Three Coulomb attractions of strengths 4, 3 and 6 between masses 1, 1 and 12

In the 3D continuum (ħ = 1), three particles with masses 1, 1 and 12 have
H = p₁²/2 + p₂²/2 + p₃²/24 − 4/r₁₂ − 3/r₁₃ − 6/r₂₃.
E is the bottom of the spectrum at zero total momentum, with no exchange symmetry imposed.

Final and intermediate bounds are rounded outwards (lower ones down, upper ones up), with their coefficients rounded in the safe direction and the minima after the result to the nearest. Gaps come from the printed bounds.

1. Pairs. If the momentum k is conjugate to a separation r, then ak² − g/r is a hydrogen atom, so at least −g²/(4a). A sum of such terms is at least the sum of their minima. If each particle splits its kinetic energy equally among its pairs, they get a = 1/2, 13/48, 13/48, and E ≥ −(16/(1/2) + 9/(13/48) + 36/(13/48))/4 = −644/13 ≥ −49.54.

2. Pairs at zero total momentum. Each of these momenta is conjugate to its pair's separation, and is squared using p₁ + p₂ + p₃ = 0:
k₁₂ = 2p₁/3 − p₂/3, k₁₂² = 2p₁²/3 + p₂²/3 − 2p₃²/9
k₁₃ = 0.9p₁ − p₃/10, k₁₃² = 0.9p₁² − 0.09p₂² + p₃²/10
k₂₃ = 3p₂/4 − p₃/4, k₂₃² = −3p₁²/16 + 3p₂²/4 + p₃²/4
The kinetic energy is at least 0.49k₁₂² + 0.293k₁₃² + 0.484k₂₃², term by term:
p₁²: (2/3)·0.49 + 0.9·0.293 − (3/16)·0.484 ≤ 1/2
p₂²: (1/3)·0.49 − 0.09·0.293 + (3/4)·0.484 ≤ 1/2
p₃²: −(2/9)·0.49 + 0.1·0.293 + (1/4)·0.484 ≤ 1/24
So E ≥ −(16/0.49 + 9/0.293 + 36/0.484)/4 ≥ −34.44.

3. Local energy. The positive ψ = exp(−2r₁₂ − 36r₁₃/13 − 72r₂₃/13) cancels every 1/r, and by Barta's inequality E is at least the least value of
Hψ/ψ = −4 − 54/13 − 216/13 − (72/13)·cos θ₁ − (144/13)·cos θ₂ − (216/169)·cos θ₃,
where θᵢ is the triangle's angle at i. With unit vectors eᵢ along the opposite sides, taken round the triangle, Σ wᵢ cos θᵢ = w₁w₂w₃(Σ 1/wᵢ² − |Σ eᵢ/wᵢ|²)/2. Here that vector's length is at least 169/216 − 13/144 − 13/72 ≥ 0, so the cosine terms are largest on a line with particle 3 in the middle, where they give 144/13 + 72/13 − 216/169 = 2592/169. So E ≥ −40.11.

4. A trial state. Any state's mean energy bounds E from above. Put r₁₂ = x + y, r₁₃ = x + z, r₂₃ = y + z, with volume r₁₂r₁₃r₂₃ dx dy dz. For the weight exp(−αx − βy − γz), let Π = αβγ. In units of 1/Π³, the overlap (the integral of 1) is 2(α + β + γ)(αβ + αγ + βγ) − 4Π, and the integral of 1/r₁₂ is 2α²β² + (α + β + γ)Π. By parts, ψ = e^(−F) has ⟨p²⟩ = ⟨∇²F⟩/2. Take ψ = exp(−r₁₂ − 5r₁₃/2 − 4r₂₃).
ψ² has (α, β, γ) = (7, 10, 13), Π = 910 and overlap 2·30·291 − 4·910 = 13820. 1/r₁₂ gives 2·70² + 27300 = 37100, 1/r₁₃ gives 2·91² + 27300 = 43862 and 1/r₂₃ gives 2·130² + 27300 = 61100.
Then p₁² gives 37100 + (5/2)·43862 = 146755, p₂² gives 37100 + 4·61100 = 281500 and p₃² gives (5/2)·43862 + 4·61100 = 354055. The kinetic energy is (1/2)·146755 + (1/2)·281500 + (1/24)·354055 = 5493115/24 and the net attraction is 4·37100 + 3·43862 + 6·61100 = 646586.
Multiplying the exponents by λ gives ⟨H⟩ ≤ 16.562λ² − 46.786λ. At λ ≈ 1.412, E ≤ −46.786²/(4·16.562) ≤ −33.04.

Result: −34.44 ≤ E ≤ −33.04. Relative to the trial state's total binding, 33.04, the gaps are 49.9% (equal shares), 4.2% (tuned shares) and 21.4% (local energy). A large basis gives −33.16 (uncertified), 1.28 above the lower bound and 0.12 below the upper.

In the trial state at λ = 1.412, ⟨p₁²⟩ ≈ 21.172, ⟨p₂²⟩ ≈ 40.611 and ⟨p₃²⟩ ≈ 51.078. The pair terms of step 2 then average:
12: 0.49·16.301 − 4·3.7905 ≈ −7.17, against the minimum −8.16
13: 0.293·20.508 − 3·4.4814 ≈ −7.44, against the minimum −7.68
23: 0.484·39.258 − 6·6.2426 ≈ −18.45, against the minimum −18.60

Second case. Three particles with masses 1, 1 and 12 have
H = p₁²/2 + p₂²/2 + p₃²/24 − 6/r₁₂ − 1/r₁₃ − 1/r₂₃.

1. Pairs. If each particle splits its kinetic energy equally among its pairs, they get a = 1/2, 13/48, 13/48, and E ≥ −(36/(1/2) + 2/(13/48))/4 = −258/13 ≥ −19.847.

2. Pairs at zero total momentum.
k₁₂ = p₁/2 − p₂/2, k₁₂² = p₁²/2 + p₂²/2 − p₃²/4
k₁₃ = p₁/3 − 2p₃/3, k₁₃² = p₁²/3 − 2p₂²/9 + 2p₃²/3
k₂₃ = p₂/3 − 2p₃/3, k₂₃² = −2p₁²/9 + p₂²/3 + 2p₃²/3
The kinetic energy is at least 0.953k₁₂² + 0.209k₁₃² + 0.209k₂₃², term by term:
p₁²: (1/2)·0.953 + (1/3)·0.209 − (2/9)·0.209 ≤ 1/2
p₂²: (1/2)·0.953 − (2/9)·0.209 + (1/3)·0.209 ≤ 1/2
p₃²: −(1/4)·0.953 + (2/3)·0.209 + (2/3)·0.209 ≤ 1/24
So E ≥ −(36/0.953 + 2/0.209)/4 ≥ −11.837.

3. Local energy. The positive ψ = exp(−3r₁₂ − 12r₁₃/13 − 12r₂₃/13) cancels every 1/r, and by Barta's inequality E is at least the least value of
Hψ/ψ = −9 − 6/13 − 6/13 − (36/13)·cos θ₁ − (36/13)·cos θ₂ − (12/169)·cos θ₃,
where θᵢ is the triangle's angle at i. With unit vectors eᵢ along the opposite sides, taken round the triangle, Σ wᵢ cos θᵢ = w₁w₂w₃(Σ 1/wᵢ² − |Σ eᵢ/wᵢ|²)/2. Here that vector's length is at least 169/12 − 13/36 − 13/36 ≥ 0, so the cosine terms are largest on a line with particle 3 in the middle, where they give 36/13 + 36/13 − 12/169 = 924/169. So E ≥ −15.391.

4. A trial state. Take ψ = exp(−r₁₂ − r₁₃/2 − r₂₃/2).
ψ² has (α, β, γ) = (3, 3, 2), Π = 18 and overlap 2·8·21 − 4·18 = 264. 1/r₁₂ gives 2·9² + 144 = 306, 1/r₁₃ gives 2·6² + 144 = 216 and 1/r₂₃ gives 2·6² + 144 = 216.
Then p₁² gives 306 + (1/2)·216 = 414, p₂² gives 306 + (1/2)·216 = 414 and p₃² gives (1/2)·216 + (1/2)·216 = 216. The kinetic energy is (1/2)·414 + (1/2)·414 + (1/24)·216 = 423 and the net attraction is 6·306 + 216 + 216 = 2268.
Multiplying the exponents by λ gives ⟨H⟩ ≤ 1.60228λ² − 8.59090λ. At λ ≈ 2.681, E ≤ −8.59090²/(4·1.60228) ≤ −11.515.

Result: −11.837 ≤ E ≤ −11.515. Relative to the trial state's total binding, 11.515, the gaps are 72.4% (equal shares), 2.8% (tuned shares) and 33.7% (local energy). A large basis gives −11.578 (uncertified).

In the trial state at λ = 2.681, ⟨p₁²⟩ ≈ 11.2717, ⟨p₂²⟩ ≈ 11.2717 and ⟨p₃²⟩ ≈ 5.88090. The pair terms of step 2 then average:
12: 0.953·9.80148 − 6·3.10752 ≈ −9.304, against the minimum −9.444
13: 0.209·5.17301 − 2.19355 ≈ −1.112, against the minimum −1.196
23: 0.209·5.17301 − 2.19355 ≈ −1.112, against the minimum −1.196

Third case. Three particles with masses 1, 1 and 12 have
H = p₁²/2 + p₂²/2 + p₃²/24 − 6/r₁₂ − 1/r₁₃ − 3/r₂₃.

1. Pairs. If each particle splits its kinetic energy equally among its pairs, they get a = 1/2, 13/48, 13/48, and E ≥ −(36/(1/2) + 1/(13/48) + 9/(13/48))/4 = −354/13 ≥ −27.24.

2. Pairs at zero total momentum.
k₁₂ = 0.6p₁ − 0.4p₂, k₁₂² = 0.6p₁² + 0.4p₂² − 0.24p₃²
k₁₃ = 2p₁/3 − p₃/3, k₁₃² = 2p₁²/3 − 2p₂²/9 + p₃²/3
k₂₃ = p₂/2 − p₃/2, k₂₃² = −p₁²/4 + p₂²/2 + p₃²/2
The kinetic energy is at least 0.839k₁₂² + 0.141k₁₃² + 0.391k₂₃², term by term:
p₁²: 0.6·0.839 + (2/3)·0.141 − (1/4)·0.391 ≤ 1/2
p₂²: 0.4·0.839 − (2/9)·0.141 + (1/2)·0.391 ≤ 1/2
p₃²: −0.24·0.839 + (1/3)·0.141 + (1/2)·0.391 ≤ 1/24
So E ≥ −(36/0.839 + 1/0.141 + 9/0.391)/4 ≥ −18.26.

3. Local energy. The positive ψ = exp(−3r₁₂ − 12r₁₃/13 − 36r₂₃/13) cancels every 1/r, and by Barta's inequality E is at least the least value of
Hψ/ψ = −9 − 6/13 − 54/13 − (36/13)·cos θ₁ − (108/13)·cos θ₂ − (36/169)·cos θ₃,
where θᵢ is the triangle's angle at i. With unit vectors eᵢ along the opposite sides, taken round the triangle, Σ wᵢ cos θᵢ = w₁w₂w₃(Σ 1/wᵢ² − |Σ eᵢ/wᵢ|²)/2. Here that vector's length is at least 169/36 − 13/108 − 13/36 ≥ 0, so the cosine terms are largest on a line with particle 3 in the middle, where they give 108/13 + 36/13 − 36/169 = 1836/169. So E ≥ −24.48.

4. A trial state. Take ψ = exp(−5r₁₂/2 − 2r₁₃ − 3r₂₃).
ψ² has (α, β, γ) = (9, 11, 10), Π = 990 and overlap 2·30·299 − 4·990 = 13980. 1/r₁₂ gives 2·99² + 29700 = 49302, 1/r₁₃ gives 2·90² + 29700 = 45900 and 1/r₂₃ gives 2·110² + 29700 = 53900.
Then p₁² gives (5/2)·49302 + 2·45900 = 215055, p₂² gives (5/2)·49302 + 3·53900 = 284955 and p₃² gives 2·45900 + 3·53900 = 253500. The kinetic energy is (1/2)·215055 + (1/2)·284955 + (1/24)·253500 = 521135/2 and the net attraction is 6·49302 + 45900 + 3·53900 = 503412.
Multiplying the exponents by λ gives ⟨H⟩ ≤ 18.639λ² − 36.009λ. At λ ≈ 0.9660, E ≤ −36.009²/(4·18.639) ≤ −17.39.

Result: −18.26 ≤ E ≤ −17.39. Relative to the trial state's total binding, 17.39, the gaps are 56.6% (equal shares), 5.0% (tuned shares) and 40.8% (local energy). A large basis gives −17.56 (uncertified).

In the trial state at λ = 0.9660, ⟨p₁²⟩ ≈ 14.355, ⟨p₂²⟩ ≈ 19.021 and ⟨p₃²⟩ ≈ 16.921. The pair terms of step 2 then average:
12: 0.839·12.160 − 6·3.4067 ≈ −10.24, against the minimum −10.73
13: 0.141·10.983 − 3.1716 ≈ −1.62, against the minimum −1.77
23: 0.391·14.382 − 3·3.7244 ≈ −5.55, against the minimum −5.75